Two coupled potential curves

(a) A particle on the line with two internal states has H = −d²/dx² + [[V₁, C], [C, V₂]] (ħ²/2m = 1), with V₁ = 4x², V₂ = 4x² − x + 1 and C = x/2. Enclose its lowest energy E₀.
(b) As in (a), with V₂ = 4x² − x + 4.

Bounds are rounded outwards (lower ones down, upper ones up). Gaps and percentages come from the rounded numbers as printed.

(a) Each channel obeys −d²/dx² ≥ W′ − W² with a W of its own. So with Uᵢ = Vᵢ + Wᵢ′ − Wᵢ², H ≥ E if U₁ > E and (U₁ − E)(U₂ − E) ≥ C² everywhere.

Take W₁ = 19x/10 and W₂ = 2x − 1/4, and E = 15/8. Then
  U₁ − E = 39x²/100 + 1/40
  U₂ − E = 17/16
  (U₁ − E)(U₂ − E) − C² = 263x²/1600 + 17/640
so E₀ ≥ 15/8 = 1.875.

Upper bound. Put exp(−a(x − bᵢ)²/2) in channel i, with overlap exp(−a(b₁ − b₂)²/4). For a = 2, b₁ = 0 and b₂ = 1, the channels' energies are 1 + 1 = 2 and 1 + 1 + 4 = 6, and their coupling is e^(−1/2)/4. So E₀ ≤ 4 − √(2² + 1/(16e)) < 1.995.

So 1.875 ≤ E₀ ≤ 1.995, a gap of 6.0% of the height above the lower adiabatic curve's minimum (1.99). Numerically (uncertified) E₀ ≈ 1.9867. On the same scale the lower bound misses it by 5.6%, and the upper by 0.42%.

(b) Take W₁ = W₂ = 39x/20, and E = 23/12. Then
  U₁ − E = 79x²/400 + 1/30
  U₂ − E = 79x²/400 − x + 121/30
  (U₁ − E)(U₂ − E) − C² = 6241x⁴/160000 − 79x³/400 + 3319x²/6000 − x/30 + 121/900 = (6241/160000)x²(x − 200/79)² + (1/484)(x − 121/15)² + 218599x²/726000
so E₀ ≥ 23/12 > 1.916.

Take W₁ = 59x/30 and W₂ = 2x − 1/4, and E = 31/16. Then
  U₁ − E = 119x²/900 + 7/240
  U₂ − E = 4
  (U₁ − E)(U₂ − E) − C² = 251x²/900 + 7/60
so E₀ ≥ 31/16 > 1.937.

For a = 2, b₁ = 0 and b₂ = 1, the channels' energies are 1 + 1 = 2 and 1 + 1 + 7 = 9, and their coupling is e^(−1/2)/4. So E₀ ≤ 11/2 − √((7/2)² + 1/(16e)) < 1.997.

So 1.937 ≤ E₀ ≤ 1.997, a gap of 3.0% of the height above the lower adiabatic curve's minimum (1.99). Numerically (uncertified) E₀ ≈ 1.9921. On the same scale the lower bounds 1.916 and 1.937 miss it by 3.8% and 2.8%, and the upper by 0.25%.